The best shape of cluster for the Hubbard model on the square lattice with diagonal bonds at n = 1

Spin-½ electrons move on an infinite two-dimensional lattice. The bond vectors, in the lattice basis, are of two types:
  α (sides): (1,0), (0,1), with t = 1
  β (diagonals): (1,1), (1,−1), with t = 0.25
Each site has eight bonds.

  H = −Σ_bonds t T_ij + Σ_sites U d_i,

with T_ij = Σ_σ (c†_iσ c_jσ + h.c.), n_i = n_i↑ + n_i↓ and d_i = n_i↑ n_i↓. Here U = 16. There is n = 1 electron per site, and e is the ground-state energy per site.

Which of these clusters of six sites gives the highest lower bound on e? Sites are named by position, so 10 is the site at (1,0).
  (a) 00 02 04 11 13 21
  (b) 02 03 10 12 21 32
  (c) 02 10 11 22 23 32
  (d) 01 02 10 21 22 31
  (e) 00 01 02 11 20 22
  (f) 01 02 10 11 13 22
  (g) 00 01 02 10 11 20
  (h) 01 02 10 11 12 21
  (i) 00 01 02 10 11 12

Bounds are rounded outwards (lower ones down, upper ones up), and a tiny safety margin can shift even round values. Gaps come from the printed numbers.

Averaging a ground state over the lattice's symmetries keeps its energy and gives equivalent terms equal means. So if a cluster operator h has the same total coefficient, for each type of term, as one cell of H − μ Σ n_i, then e − μ = ⟨h⟩, which is at least the lowest level λ of h over all sectors of particle number and Sᶻ. Each bound has its own best μ, and a cluster's means refer to a mixture of the lowest states of h with the right density. A cell has two α bonds and two β bonds, so with the sites numbered as listed, equal weights are:
cluster | bonds | shape | weight of a bond (α, β) | of a site
(a) | α 46, β 14 24 25 35 | tree | 2, 1/2 | 1/6
(b) | α 12 14, β 24 35 45 56 | triangle, three dangling sites | 1, 1/2 | 1/6
(c) | α 23 45 46, β 13 34 56 | triangle, three dangling sites | 2/3, 2/3 | 1/6
(d) | α 12 45 46, β 13 34 56 | triangle, three dangling sites | 2/3, 2/3 | 1/6
(e) | α 12 23 24, β 14 34 45 46 | two triangles, two dangling sites | 2/3, 1/2 | 1/6
(f) | α 12 14 34, β 13 24 25 46 56 | two triangles, 4-ring | 2/3, 2/5 | 1/6
(g) | α 12 14 23 25 45 46, β 15 24 35 56 | six triangles | 1/3, 1/2 | 1/6
(h) | α 12 14 25 34 45 46, β 13 15 24 36 56 | seven triangles | 1/3, 2/5 | 1/6
(i) | α 12 14 23 25 36 45 56, β 15 24 26 35 | eight triangles | 2/7, 1/2 | 1/6

Upper bounds come from trial states. Uncorrelated sites, filled at random so as to minimize just the on-site terms, have energy 0. A Hartree–Fock state in a doubled cell (local spins up to 0.49, hardly any net spin) gives e ≤ −0.2452. Separate strips holding 3/4 of the bonds, in matrix-product states of bond dimension 120, give e ≤ −0.2466. A gap is the distance from a lower bound to −0.2466, relative to the energy 0.2466 gained over the uncorrelated sites.

Each bound is at its best μ. N lists the particle numbers in one optimal mixture, with uncertified probabilities.
cluster | equal weights | optimized weights | gap | N | seconds
(a) | −2.9266 | −1.6868 | 584% | 3 (0.017), 4 (0.089), 5 (0.010), 6 (0.778), 7 (0.006), 8 (0.066), 9 (0.034) | 2
(b) | −1.6311 | −0.8286 | 236% | 4 (0.012), 5 (0.033), 6 (0.907), 7 (0.029), 8 (0.015), others (0.004) | 2
(c) | −1.3992 | −0.8285 | 236% | 4 (0.03), 5 (0.02), 6 (0.90), 7 (0.02), 8 (0.03) | 1
(d) | −1.4019 | −0.8285 | 236% | 5 (0.086), 6 (0.859), 7 (0.010), 8 (0.041), others (0.004) | 2
(e) | −1.1185 | −0.5618 | 128% | 6 | 0.6
(f) | −1.3258 | −0.7524 | 205% | 5 (0.084), 6 (0.832), 7 (0.084) | 1
(g) | −0.6084 | −0.4707 | 91% | 6 | 0.5
(h) | −0.6016 | −0.3967 | 61% | 5 (0.005), 6 (0.990), 7 (0.005) | 0.5
(i) | −0.5483 | −0.4614 | 87% | 6 | 0.2

Cluster (h) is best after optimization, while with equal weights (i) is best. Reweighting helps (a) most, by 1.2398.

The weights of (a), at μ = 7.99, round to
  h = −2 T_46 − 0.25 T_14 − 0.25 T_24 + 11.17 d_4 + 4.83 d_6 − 5.58 n_4 − 2.41 n_6.
With 0, 1, 2, … electrons the lowest levels are about 0.00, −6.56, −9.676, −9.677, −9.677, −9.677, −9.677, −9.677, −9.677, −9.677, −9.676, −6.55, 0.02. The proved minimum gives e ≥ −9.6768 + 7.99 = −1.6868.

The weights of (i), at μ = 6.95, round to
  h = −1.24(T_12 + T_23 + T_45 + T_56)/4 − 0.12(T_14 + T_36)/2 − 0.64 T_25 − 0.5(T_15 + T_24 + T_26 + T_35)/4 + 1.98(d_1 + d_3 + d_4 + d_6)/4 + 14.02(d_2 + d_5)/2 − 0.21(n_1 + n_3 + n_4 + n_6)/4 − 6.74(n_2 + n_5)/2.
The levels are about 0.00, −4.10, −7.15, −7.26, −7.35, −7.406, −7.411, −7.02, −6.56, −6.01, −5.50, −2.20, 2.10. The proved minimum gives e ≥ −7.4114 + 6.95 = −0.4614.

For (h), at μ = 8.08, h is the sum over rows of the coefficient times the average of the operators.
operators | equal share | mean at equal shares (uncertified) | optimized coefficient, rounded
T_ij on α bonds, total −2:
  T_12, T_25 | 1/3 | 0.62 | −0.11
  T_14, T_45 | 1/3 | 0.45 | −1.01
  T_34, T_46 | 1/3 | 0.59 | −0.88
T_ij on β bonds, total −0.5:
  T_13, T_56 | 2/5 | 0.01 | −0.19
  T_15 | 1/5 | 0.004 | −0.15
  T_24 | 1/5 | 0.01 | −0.07
  T_36 | 1/5 | 0.01 | −0.09
d_i, total 16:
  d_1, d_5 | 1/3 | 0.03 | 2.31
  d_2 | 1/6 | 0.03 | 0
  d_3, d_6 | 1/3 | 0.02 | 0.91
  d_4 | 1/6 | 0.05 | 12.78
n_i, total −8.08:
  n_1, n_5 | 1/3 | 1.00 | −1.08
  n_2 | 1/6 | 1.00 | −0.01
  n_3, n_6 | 1/3 | 1.00 | −0.43
  n_4 | 1/6 | 0.99 | −6.56
The levels are about 0.00, −6.71, −7.75, −8.10, −8.39, −8.480, −8.480, −8.475, −8.31, −7.95, −7.31, −6.53, −0.16. The proved minimum gives e ≥ −8.4802 + 8.08 = −0.4002. A separate certificate, not shown, has less rounded coefficients, and its own minimum over all particle numbers gives −0.3967. Equal weights let ⟨T_12⟩ exceed ⟨T_14⟩ by 0.17, and the optimum brings both to about 0.42.

The gap 0.1501 of (h) splits among the terms of H by the difference of their uncertified means:
term | coefficient per site | mean in the bound | in the best trial state | part of the gap
T_ij on α bonds | −2 | 0.4160 | 0.2383 | 0.355
T_ij on β bonds | −0.5 | 0.0087 | 0.0033 | 0.003
d_i | 16 | 0.0275 | 0.0145 | −0.208

Two shapes can share H, each adding its own λ. Pairing (h) with (a), (b), (c), (d), (e), (f), (g) or (i) gains nothing at this precision.

Result: −0.3967 ≤ e ≤ −0.2466, a gap of 61%. The lower bound comes from the separate certificate for cluster (h).

With U set to zero, the optimized bounds become (a) −4.0621, (b) −2.8285, (c) −2.8285, (d) −2.8285, (e) −2.4153, (f) −2.8285, (g) −2.0001, (h) −2.0001 and (i) −2.0001, so now (g), (h) and (i) tie for best.